The one-dimensional soft-Coulomb model of [H–Be–H]³⁺

Three electrons on a continuous line repel by w(r) = 1/√(r² + 1), in atomic units. Fixed nuclei of charges 1, 4 and 1 at x = −2, 0 and 2 attract each with v(x) = −1/√((x + 2)² + 1) − 4/√(x² + 1) − 1/√((x − 2)² + 1). E is the lowest doublet, and E′ the lowest quartet. Nuclear repulsion is not included.

Bounds, including those on v and orbital energies, are rounded outwards (lower ones down, upper ones up). Gaps come from the printed numbers.

Cutting the line at ±8 with Neumann conditions can only lower E, and v ≥ −0.761 outside. With one, two or three electrons out there, their repulsion dropped and the rest bounded as below, the energy is at least −7.522 − 0.761 = −8.283, −4.156 − 2 × 0.761 = −5.678 or −3 × 0.761 = −2.283. So a lower bound for |x| < 8 holds on the whole line, up to −8.283.

At the nuclei, v(0) = −1/√5 − 4 − 1/√5 = −4.894 and v(2) = −1/√17 − 4/√5 − 1 = −3.031. Inside the cuts, orbitals 1 to 6 have energies of at least −4.156, −3.071, −2.430, −1.865, −1.412, −1.108. Dropping w gives E ≥ −2 × 4.156 − 3.071 = −11.383.

A preliminary trial state gives E ≤ −9.45. Bazley's inequality w ≥ P[P(w + c)⁻¹P]⁻¹P − c holds for any projection P and shift c > 0. If P keeps the orbital products with energy under the cutoff −9.45 + 3c, all others stay at or above −9.45, and a finite matrix gives the bound. Projected singly, the pairs in the orbitals (1,1,2), even or odd under exchange, would trade means for harmonic means:
pair | number | ⟨w⟩ | 1/⟨1/(w + 0.1)⟩ − 0.1
(1,1) even | 1 | 0.804 | 0.763
(1,2) odd | 1.5 | 0.646 − 0.092 ≈ 0.554 | 0.513
(1,2) even | 0.5 | 0.646 + 0.092 ≈ 0.738 | 0.679
First order is about −11.383 + 0.804 + 1.5 × 0.554 + 0.5 × 0.738 ≈ −9.379. The cutoff −9.15 keeps nine doublets and gives −9.479. The best trial state's main configurations in the first eight orbitals have these uncertified weights.
orbitals | energy | in that matrix's lowest state | in the best trial state
(1,1,2) | −2 × 4.156 − 3.071 = −11.383 | 0.9471 | 0.9389
(1,1,4) | −2 × 4.156 − 1.865 = −10.177 | 0.0340 | 0.0373
(1,2,3) | −4.156 − 3.071 − 2.430 = −9.657 | 0.0186 | 0.0223
(1,1,6) | −2 × 4.156 − 1.108 = −9.420 | 0.0003 | 0.0004
(1,2,5) | −4.156 − 3.071 − 1.412 = −8.639 | left out | 0.0004
(2,2,4) | −2 × 3.071 − 1.865 = −8.007 | left out | 0.0002
all others | – | under 0.0005 | 0.0005

Rayleigh–Ritz with walls at ±8 gives upper bounds, and gaps are relative to w's effect, 1.93.
c | cutoff | Neumann states | lower | upper | gap | time
0.1 | −9.15 | 9 | −9.479 | −9.452 | 1.4% | 30 ms
0.5 | −7.95 | 30 | −9.4629 | −9.4547 | 0.42% | 30 ms
1 | −6.45 | 84 | −9.4581 | −9.4556 | 0.13% | 40 ms
2 | −3.45 | 405 | −9.45641 | −9.45605 | 0.019% | 0.11 s
3 | −0.45 | 1040 | −9.456207 | −9.456121 | 0.0045% | 0.52 s
So −9.456207 ≤ E ≤ −9.456121. Removing electrons in turn (the least spin is lowest, by Lieb–Mattis) leaves [H–Be–H]⁴⁺ in [−7.52105, −7.52104], costing 1.935071 to 1.935167, then [H–Be–H]⁵⁺ in [−4.15518, −4.15517], costing 3.36586 to 3.36588.

The same method encloses the other state.
state | bound without w (inside the cuts) | main orbitals and weight | lower | upper | minus E
lowest quartet | −9.657 | (1,2,3), 94% | −8.262950 | −8.262938 | [1.193171, 1.193269]

Moving the three nuclei gives:
spacings | nuclear repulsion | that plus E | E′ − E
1, 1 | 8w(1) + w(2) = 6.1041 | [−4.46288, −4.46238] | [1.68521, 1.68584]
1.5, 1.5 | 8w(1.5) + w(3) = 4.7538 | [−5.24429, −5.24386] | [1.40869, 1.40923]
2, 2 | 8w(2) + w(4) = 3.8202444 | [−5.635963, −5.635876] | [1.193171, 1.193269]
2.5, 2.5 | 8w(2.5) + w(5) = 3.1672 | [−5.82713, −5.82679] | [1.06323, 1.06384]
3.5, 3.5 | 8w(3.5) + w(7) = 2.3392 | [−5.98158, −5.98079] | [0.99111, 0.99210]
The total falls at each step outwards.